Frustrated array of π junctions at offset charge 1/2 on the breathing kagome lattice: moment bootstrap

On the infinite breathing kagome lattice (up and down triangles share corners), each site has a phase θ and an integer charge n = −i∂/∂θ. A site has 2 up bonds and 2 down bonds. With ν = n − 1/2 and θ_ij = θ_i − θ_j,
H = ½ Σ ν_i² + (2/3) Σ_up cos θ_ij + (1/6) Σ_down cos θ_ij.
Bound the ground-state energy per site, e.

Bounds and proved ranges are rounded outwards (lower ends down, upper ends up). Gaps come from the rounded bounds.

A first lower bound is an uncertainty relation. Let C + iS = −(2/3) Σ_up exp i(θ − θ_j) − (1/6) Σ_down exp i(θ − θ_j) around a site, so that C² + S² ≤ 25/9. For A = ν − i(1/2)S, A†A ≥ 0 reads ν² ≥ ½C − ¼S². A site's energy is at least ½ν² − ½C ≥ (1/8)C² − ¼C − 25/72, so e ≥ −17/36. Using instead ν² ≥ 1/4 and C ≤ 5/3 gives −17/24.

Trial states give the upper bounds −0.025 from a mean-field product with ⟨n⟩ = 0.50 and |⟨exp iθ⟩| = 0.68; −0.055 from a product of clusters of 3 sites.

The bootstrap works with the moments of a large periodic lattice's ground state, which stays a ground state when averaged over the space group, complex conjugation, the global phase and (θ, ν) → (−θ, −ν). Let 1 be a neighbour of site 0 across an up bond and 2 be a neighbour across a down bond, with a prime for another such neighbour, and average over the choices. Products are Weyl-ordered. Then
e = ½⟨ν²⟩ + (2/3)⟨cos(θ₀ − θ₁)⟩ + (1/6)⟨cos(θ₀ − θ₂)⟩.
Minimizing this under constraints that the ground state obeys gives a lower bound. For any operators O, the matrix ⟨O†O′⟩ is positive (positivity), and ⟨[H, O]⟩ = 0 (stationarity). As no O can lower the energy, the matrix G(O, O′) = ½⟨O†[H, O′] + O′†[H, O]⟩ is positive too (stability). For example,
⟨[H, ν₀ exp i(θ₀ − θ₁)]⟩ = 1/3 + (1/3)⟨cos(θ₁ − θ₁′)⟩ + (1/6)⟨cos(θ₁ − θ₂)⟩ − ⟨ν₀ν₁ cos(θ₀ − θ₁)⟩ + ⟨ν₀² cos(θ₀ − θ₁)⟩ − (1/3)⟨cos(2θ₀ − 2θ₁)⟩ − (1/3)⟨cos(2θ₀ − θ₁ − θ₁′)⟩ − (1/6)⟨cos(2θ₀ − θ₁ − θ₂)⟩ = 0
⟨[H, ν₀ exp i(θ₀ − θ₂)]⟩ = 1/12 + (2/3)⟨cos(θ₁ − θ₂)⟩ + (1/12)⟨cos(θ₂ − θ₂′)⟩ − ⟨ν₀ν₂ cos(θ₀ − θ₂)⟩ + ⟨ν₀² cos(θ₀ − θ₂)⟩ − (1/12)⟨cos(2θ₀ − 2θ₂)⟩ − (2/3)⟨cos(2θ₀ − θ₁ − θ₂)⟩ − (1/12)⟨cos(2θ₀ − θ₂ − θ₂′)⟩ = 0
G(ν, ν) = −(2/3)⟨cos(θ₀ − θ₁)⟩ − (1/6)⟨cos(θ₀ − θ₂)⟩
G(exp(iθ), exp(iθ)) = 1/2
G(ν exp(iθ), ν exp(iθ)) = 1/8 + (3/2)⟨ν²⟩ − (2/3)⟨cos(θ₀ − θ₁)⟩ − (1/6)⟨cos(θ₀ − θ₂)⟩
G(exp(iθ), ν exp(iθ)) = 1/4 + ⟨ν²⟩

The first rung is positivity for the operators 1, ν₀, and ν_j and exp ±iθ_0j for the 4 neighbours j of site 0. Later rungs add stationarity and stability, which grow with the moments in use, and these groups of operators (not counting any that the first rung has):
phases (27 operators): exp iθ within three steps
far (28 operators): ν and exp iθ_ij on bonds with an end within one step
two-step (28 operators): exp iθ_ik for two-step paths ijk that contain site 0
doubles (44 operators): exp 2iθ_ij on bonds at site 0, and exp ±i(θ_ji + θ_jk) for paths ijk that contain site 0
kicks (26 operators): exp iθ_i times 1, ν_i, ν_j or exp iθ_ij on the same bonds
currents (16 operators): ν_i exp ±iθ_ij there
integers: ⟨O†N(N − 1)O′⟩ is positive for phase factors O, as N = n₀ or n₀ + n_j is a whole number
Each dual certificate is checked in interval arithmetic. Its residual is controlled by a priori bounds from ⟨ν²⟩ ≤ 2.0, which holds because e is at most the energy of n = 0.

Each row keeps the earlier constraints. Where there was a choice, the first column shows the gap that each candidate would leave, and the best was taken. Gaps to −0.055 are relative to the best trial state's gain over the state n = 0, which is 1/8 + 0.055 = 0.180.
gap if added | added | moments | largest matrix | e ≥ | gap | seconds (other candidates excluded)
– | first rung | 15 | 14 | −0.204 | 83% | 0.02
phases 83%, far 81%, two-step 73%, doubles 59%, kicks 60%, currents 61%, integers 75%, stationarity 83%, stability 83% | doubles | 201 | 58 | −0.161 | 59% | 0.07
phases 59%, far 55%, two-step 53%, kicks 56%, currents 51%, integers 53%, stationarity 59%, stability 59% | currents | 243 | 74 | −0.146 | 51% | 0.09
phases 51%, far 49%, two-step 47%, kicks 51%, integers 37%, stationarity 50%, stability 50% | integers | 293 | 74 | −0.122 | 37% | 0.2
phases 34%, far 31%, two-step 31%, kicks 34%, stationarity 36%, stability 36% | two-step | 692 | 102 | −0.110 | 31% | 0.6
phases 31%, far 30%, kicks 31%, stationarity 28%, stability 28% | stability | 884 | 102 | −0.105 | 28% | 2
phases 28%, far 27%, kicks 28%, stationarity 27% | far | 1331 | 126 | −0.103 | 27% | 5
phases 27%, kicks 27%, stationarity 26% | stationarity | 1331 | 126 | −0.102 | 26% | 4
phases 26%, kicks 26% | phases | 1345 | 126 | −0.102 | 26% | 3
– | kicks | 1593 | 126 | −0.102 | 26% | 7
The last rung has 157 stationarity equations. Its gap is 47% without integers, 34% without currents, 30% without doubles, 27% without stability, 27% without far, 27% without two-step, 27% without stationarity and still 26% without kicks or without phases.

Some optimal moments of the first and last rungs follow. They are uncertified, and quantities at an optimum use their unrounded values. Extremizing a moment on the last rung, with the energy held below the best trial state's, proves a range for it. A dash marks a first-rung moment that isn't in e, or a range that wasn't calculated.
moment | first rung | last rung | proved range
⟨ν²⟩ | 0.15 | 0.30 | 0.27 to 0.43
⟨cos(θ₀ − θ₁)⟩ | −0.336 | −0.309 | −0.326 to −0.234
⟨cos(θ₀ − θ₂)⟩ | −0.32 | −0.27 | −0.31 to −0.01
⟨ν₀ν₁⟩ | – | −0.090 | –
⟨cos(2θ₀ − 2θ₁)⟩ | – | −0.059 | –
At the last optimum, G(exp(iθ), ν exp(iθ))² ≤ G(exp(iθ), exp(iθ)) G(ν exp(iθ), ν exp(iθ)) reads 0.548² ≤ 0.500 × 0.823. Maximizing e under the same constraints, with no trial state, gives e ≤ 0.030. In all, −0.102 ≤ e ≤ −0.055.

With doubles, currents, integers, two-step and stability added, at other Josephson couplings:
factor | e ≥ | trial state's e | ⟨ν²⟩
1/4 | 0.074 | 0.090 | 0.249 to 0.294
1/2 | 0.018 | 0.046 | 0.249 to 0.342
2 | −0.377 | −0.305 | 0.26 to 0.60
4 | −0.974 | −0.881 | 0.35 to 0.86